The ground-state spin of Ni₈ as a doubly bridged double cubane

All 8 sites are Ni²⁺ (s = 1). H = Σ J Sᵢ·Sⱼ over 14 bonds (model values, cm⁻¹):
J = 4 on 1–2, 1–3, 1–4, 2–3, 2–4, 3–4, 3–6, 4–5, 5–6, 5–7, 5–8, 6–7, 6–8, 7–8
Without diagonalizing, which total spin from 0 to 8 has the least energy E(S)? M is the total Sᶻ.

Bounds are rounded outwards (lower ones down, upper ones up) unless marked “about”. Differences and the percentage come from the printed bounds.

Lieb–Mattis fails on the loop 1–2–3–1, with its 3 antiferromagnetic bonds. A best collinear state turns 2, 3, 5, 7 down and frustrates 1–4, 2–3, 5–7, 6–8, for an energy −56 + 2×16 = −24 and |M| = 0.

S(A) sums the spins on the sites A, and a ⊗ b → c gives the sizes of two spins and of their sum. In a coupled state Sᵢ acts as gᵢS(A) (projection theorem), with g = 1 at first. Joining A to B adds the energy K times the product S(A)·S(B), where K = Σ J gᵢgⱼ over the bonds between them:
  Align S(3,5) to 2: g = 1/2.
  Align S(4,6) to 2: g = 1/2.
  S₁ with S₂, 1 ⊗ 1 → 0: product (0 − 2 − 2)/2 = −2, K = 4, energy −8.
  S(3,5) with S(4,6), 2 ⊗ 2 → 0: product (0 − 6 − 6)/2 = −6, K = 4×4×(1/2)×(1/2) = 4, energy −24.
  S₇ with S₈, 1 ⊗ 1 → 0: product (0 − 2 − 2)/2 = −2, K = 4, energy −8.
So min E ≤ −2×8 − 24 = −40, with S = 0. DMRG finds nothing lower, which leaves E(0) ≤ −40. Any sector with a lower bound above that is out.

Split H − 8M into solvable pieces, whose minima add up to a lower bound. M′ is a piece's own M:
  4 S₃·S₆ is least at 1 ⊗ 1 → 0: 4×(−2) = −8; likewise S₄·S₅
  2 S(1,2,3,4)² − 8M′ is least at spin 1: 2×2 − 8×1 = −4; likewise S(5,6,7,8)²
The pieces' fields total 8 on every site. Subtract the squares' s(s+1) terms, 32. The sum is −2×8 − 2×4 − 32 = −56, so at M = S, E(S) ≥ −56 + 8S. That reaches −40 at S = 2, and excludes S ≥ 3.

A moment bound minimizes ⟨H⟩ requiring only ⟨O†O⟩ ≥ 0 for spin polynomials O of a given degree (at degree 3, scalars and vectors on connected sites), and that S² acts as S(S+1) in the moments used. Optimality adds two facts about a sector's lowest state: ⟨[H, Sᵢ·Sⱼ×Sₖ]⟩ = 0, and ⟨[O, [H, O]]⟩ ≥ 0 for O = Σ c Sᵢ·Sⱼ. Certified bounds on E(S) (costs are for S = 0), with a dash where one wasn't run:
S | multiplets | degree 1 (7 moments, <0.1 s) ≥ | degree 2 (67, <0.1 s) ≥ | + optimality (67, 0.1 s) ≥ | + degree 3 (249, 1 s) ≥ | trial ≤
0 | 91 | −48.001 | −40.001 | −40.001 | −40.001 | −40.000
1 | 232 | −46.001 | −37.886 | −37.859 | −37.522 | −37.175
2 | 280 | −42.001 | −33.659 | – | – | –
The spins not listed are already excluded.

Degree 1 removes none; degree 2 removes S = 1 and 2. E(0) is enclosed to 0.001 cm⁻¹ (0.0025% of 40). So the ground state has S = 0, as the collinear state suggests. The lowest level of another spin lies between −37.522 + 40 = 2.478 and −37.175 + 40.001 = 2.826 cm⁻¹ higher. In H − hM, no higher spin crosses before h = 2.478 cm⁻¹, about 2.7 T at g = 2 (0.9337 cm⁻¹ per tesla).

Uncertified, symmetrized ⟨Sᵢ·Sⱼ⟩ at S = 0 in the last relaxation (trial state in brackets), for one bond of each symmetry class: −2.00 (−2.00) on 1–2, 0.00 (0.00) on 1–3, −1.50 (−1.50) on 3–4, −1.50 (−1.50) on 3–6.